Moment hierarchy for the transverse-field Ising ferromagnet on the line graph of the PtS net, J = (−1, −1, −1, −1, −1), h = 3.5

Spins 1/2 with Pauli matrices X, Y, Z sit on the infinite line graph of the PtS net (a site on each of its bonds, with two sites joined if those bonds meet). Its 3D cell has eight sites (A1 to A8), and A4(0,1,0) is A4 shifted by (0,1,0) cells. Each cell's 24 bonds form five symmetry classes:
class 1, J₁ = −1: A1–A2, A3–A4, A5–A8, A6–A7 (making dimers)
class 2, J₂ = −1: A1–A4(0,1,0), A2–A3(0,1,0), A5–A6, A7–A8 (making dimers)
class 3, J₃ = −1: A1–A3(0,1,0), A2–A4(0,1,0), A5–A7, A6–A8 (making dimers)
class 4, J₄ = −1: A1–A6(1,0,1), A1–A8(0,0,1), A2–A5, A2–A7(1,0,0), A3–A6(1,0,1), A3–A8(0,0,1), A4–A5, A4–A7(1,0,0) (making squares)
class 5, J₅ = −1: A1–A3, A2–A4, A5–A7(1,0,0), A6–A8(−1,0,0) (making dimers)
H = Σ J ZᵢZⱼ − h Σ Xᵢ counts each bond once, with h = 3.5. Bound the ground-state energy per site, e.

Bounds and proved ranges are rounded outwards (lower ends down, upper ends up). Gaps and percentages come from the printed numbers.

Let z₁, z₂, z₃, z₄, z₅ be the means of ⟨ZZ⟩ over each class and x that of ⟨X⟩ over the sites. Then e = −0.5 z₁ − 0.5 z₂ − 0.5 z₃ − z₄ − 0.5 z₅ − 3.5 x. A site's X term anticommutes with its half of its bonds, of norm 3. Their squares add, so e ≥ −√(3.5² + 3²) ≥ −4.6098.

Any state bounds e from above. These repeat a unit along the given cell vectors, perhaps with commuting or disjoint gates on top, so that interval arithmetic can evaluate them on the infinite lattice.
optimized unit | repeated by | e ≤
eight unentangled spins | (1,0,0) (0,1,0) (0,0,1) | −4.0208
eight spins with 24 commuting gates exp(−iθSᶻSᶻ), one a bond, in local axes | (1,0,0) (0,1,0) (0,0,1) | −4.0398
one 16-site cluster | (1,1,0) (1,−1,0) (0,0,1) | −4.0338
one 16-site cluster joined by three 4-site gates | (1,1,0) (1,0,−1) (1,−1,0) | −4.0414

The matrix ⟨P†Q⟩ over any list of operators is positive semidefinite in every state. A ground state averaged over symmetries keeps its energy, so entries can be equated under translations and 16 point operations, and many vanish or coincide by spin symmetries and time reversal. Optimizing over the remaining entries, or moments, is a semidefinite program, whose dual certificate is verified in interval arithmetic. The list is centred on A1, with 1 included, and reach is the sum of an operator's sites' distances from the centre, in bonds. For example, with A1, A2, A4(0,1,0), A3(0,1,0) as sites 0 to 3, the matrix's real part includes
P \ Q | Z₀ | Z₁ | Z₂ | Z₃ | iY₀
Z₀ | 1 | z₁ | z₂ | z₃ | x
Z₁ | z₁ | 1 | z₃ | z₂ | 0
Z₂ | z₂ | z₃ | 1 | z₁ | 0
Z₃ | z₃ | z₂ | z₁ | 1 | 0
iY₀ | x | 0 | 0 | 0 | 1

rung | operators added (how many) | moments | e ≥ | relative gap to −4.0414 | seconds
1 | X, Y, Z to reach 1 (21); H's own bond strings to reach 1 (6) | 51 | −4.1750 | 3.3% | <0.1
2 | X, Y, Z to reach 2 (72); H's own bond strings to reach 3 (30) | 423 | −4.1024 | 1.5% | 0.2
3 | other Pauli strings on bonds to reach 2 (96) | 1277 | −4.0643 | 0.57% | 1
4 | X, Y, Z to reach 4 (447) | 4220 | −4.0530 | 0.29% | 33

Starting from rung 3's −4.0643, each group of operators is either dropped or extended by one shell, and the extensions' gains were used to choose rung 4:
operators | e ≥ if dropped | next reach (how many) | moments | e ≥ if extended
X, Y, Z | −4.1056 | 3 (192) | 2432 | −4.0558
H's own bond strings | −4.0647 | 4 (50) | 1567 | −4.0642
other Pauli strings on bonds | −4.1024 | 3 (240) | 3159 | −4.0550
Dropping X, Y, Z costs most, 0.0413 or 180% of that rung's gap. Of the extensions that were run, that of other Pauli strings on bonds gains most, 0.0093 or 41% of that rung's gap.

Rung 4 raises the −4.6098 found by hand to −4.0530, with a separate certificate that isn't printed. So −4.0530 ≤ e ≤ −4.0414, which is 0.0206 to 0.0322 below the unentangled state's −4.0208. Quantum Monte Carlo on 1152 sites at temperature 1/10 gives an uncertified −4.0425 ± 0.0010. Minimizing and maximizing a mean under rung 3 and e ≤ −4.0414 bounds it too.
symmetry-averaged mean | rung 4, uncertified | best trial state | proved range
z₁ | 0.631 | 0.637 | 0.493 to 0.730
z₂ | 0.629 | 0.637 | 0.492 to 0.729
z₃ | 0.629 | 0.637 | not run
z₄ | 0.629 | 0.637 | not run
z₅ | 0.631 | 0.637 | not run
x | 0.618 | 0.609 | 0.533 to 0.724
ZZ on A1–A4 (2 steps) | 0.613 | not run | 0.455 to 0.724
ZZ on A1–A6(0,0,1) (2 steps) | 0.605 | not run | 0.457 to 0.720
ZZ on A1–A1(1,0,0) (3 steps) | 0.597 | not run | 0.410 to 0.732
ZZ on A1–A3(1,0,0) (3 steps) | 0.598 | not run | not run
ZZ on A1–A2(1,0,0) (4 steps) | 0.596 | not run | not run

At other values of h, rung 3 and a state with commuting gates, its repeating unit and angles chosen afresh for each row, give these bounds, beside some of the rung's uncertified means:
h | e ≥ | e ≤ | relative gap | x | ZZ on A1–A4
0.5 | −3.0209 | −3.0208 | 0.0033% | 0.08 | 0.99
1.5 | −3.1894 | −3.1880 | 0.044% | 0.25 | 0.94
2.5 | −3.5335 | −3.5255 | 0.23% | 0.44 | 0.81
4.5 | −4.7905 | −4.7445 | 0.97% | 0.82 | 0.32
5.5 | −5.6838 | −5.6597 | 0.43% | 0.94 | 0.10
7.5 | −7.6183 | −7.6131 | 0.068% | 0.98 | 0.03